12 repelling beads joined by 11 springs into a tree

Classical beads a to l move in a plane. Each of the springs ab, bc, bi, bj, bk, bl, cd, ce, cf, cg, ch has the energy r²/2, and each of the 66 pairs of beads adds 1/r, r being their distance. Springs can cross. Enclose the lowest energy E₀.

Bounds are rounded outwards (lower ones down, upper ones up), the best c down, and energies in other dimensions up. Unless stated otherwise, gaps come from the printed bounds.

For any w > 0, 1/r ≥ m(w) − wr²/2 with m = (3/2)w^(1/3), and equality at w = 1/r³. Giving each pair a weight w leaves Σ m(w) plus a quadratic form in the positions, with the matrix Ω = L − L(w), where L is the springs' graph Laplacian and L(w) that of the weights. So Ω ⪰ 0 proves E₀ ≥ Σ m(w).

Equal weights. The degrees are 1, 6, 6, 1, 1, 1, 1, 1, 1, 1, 1, 1, and det(λ − L) = λ(λ − 1)⁸(λ − 6)(λ² − 8λ + 2). Its lowest nonzero root, 0.2583, must cover the eigenvalue 12w of L(w), so w = 0.02152 (rounded down) and E₀ ≥ 27.53.

Paths. There are 11, 30, 25 pairs at graph distances D = 1, 2, 3. Try w = c/D³. By Cauchy–Schwarz a pair's r² is at most D times the sum of r² along a shortest path, so it loads each spring there by c/D², shared equally among such paths. The loads, divided by c, are
bc: 1 + 10/4 + 25/9 = 6.2778
ab bi bj bk bl cd ce cf cg ch: 1 + 5/4 + 5/9 = 2.8056
Loads up to 1 keep Ω ⪰ 0, so c ≈ 0.1593. The unrounded c gives m ≈ 0.8131, 0.4066, 0.2710 and E₀ ≥ 27.91. Testing Ω directly allows c = 0.2756, for 33.51.

Free weights. E is convex in the Gram matrix of the beads, so its minimum in 11 dimensions is easy to find, and its unrounded distances give the best w, here rounded down.
pairs | D | r | w | m | r in 2D
ab bi bj bk bl cd ce cf cg ch | 1 | 1.431 | 0.341 | 1.0480 | 1.25–1.55
bc | 1 | 2.422 | 0.0704 | 0.6194 | 2.72
ac bd be bf bg bh ci cj ck cl | 2 | 3.254 | 0.029 | 0.4608 | 2.66–4.24
ai aj ak al de df dg dh ef eg eh fg fh gh ij ik il jk jl kl | 2 | 2.086 | 0.11 | 0.7187 | 1.33–2.75
ad ae af ag ah di dj dk dl ei ej ek el fi fj fk fl gi gj gk gl hi hj hk hl | 3 | 3.990 | 0.0157 | 0.3756 | 2.02–5.75
Ω has the diagonal 0.112, 4.08, 4.08, 0.112, 0.112, 0.112, 0.112, 0.112, 0.112, 0.112, 0.112, 0.112, and exact elimination finds only the positive pivots 0.112, 0.185, 0.960, 0.001, 0.001, 0.001, 0.001, 0.0008, 0.001, 0.001, 0.0008. So E₀ ≥ 39.47. Weights of 14 digits (0.01 s) give 39.49, and with the best of 150 descents in 2D,
39.49 ≤ E₀ ≤ 41.89.

Relative to the upper bound, the gap is 34% with equal weights, 33% with paths, 20% with the best c and 5.7% with free weights. The relaxed optimum spans 9 dimensions (numerically), with Σx² = 34.0, 2.18, 2.18, 2.18, 2.18, 2.18, 2.18, 2.18, 2.18 along its principal axes. The trial has Σx² = 46.1, 11.6. Of the gap, from unrounded values, 0.5% is the quadratic form Ω, and the tangents lose 99.5%, led by the rows of ai (57.7%), ad (28.3%) and ac (8.6%). The best energies found in 1D (50.99) and in 3D (40.13) obey the same bound.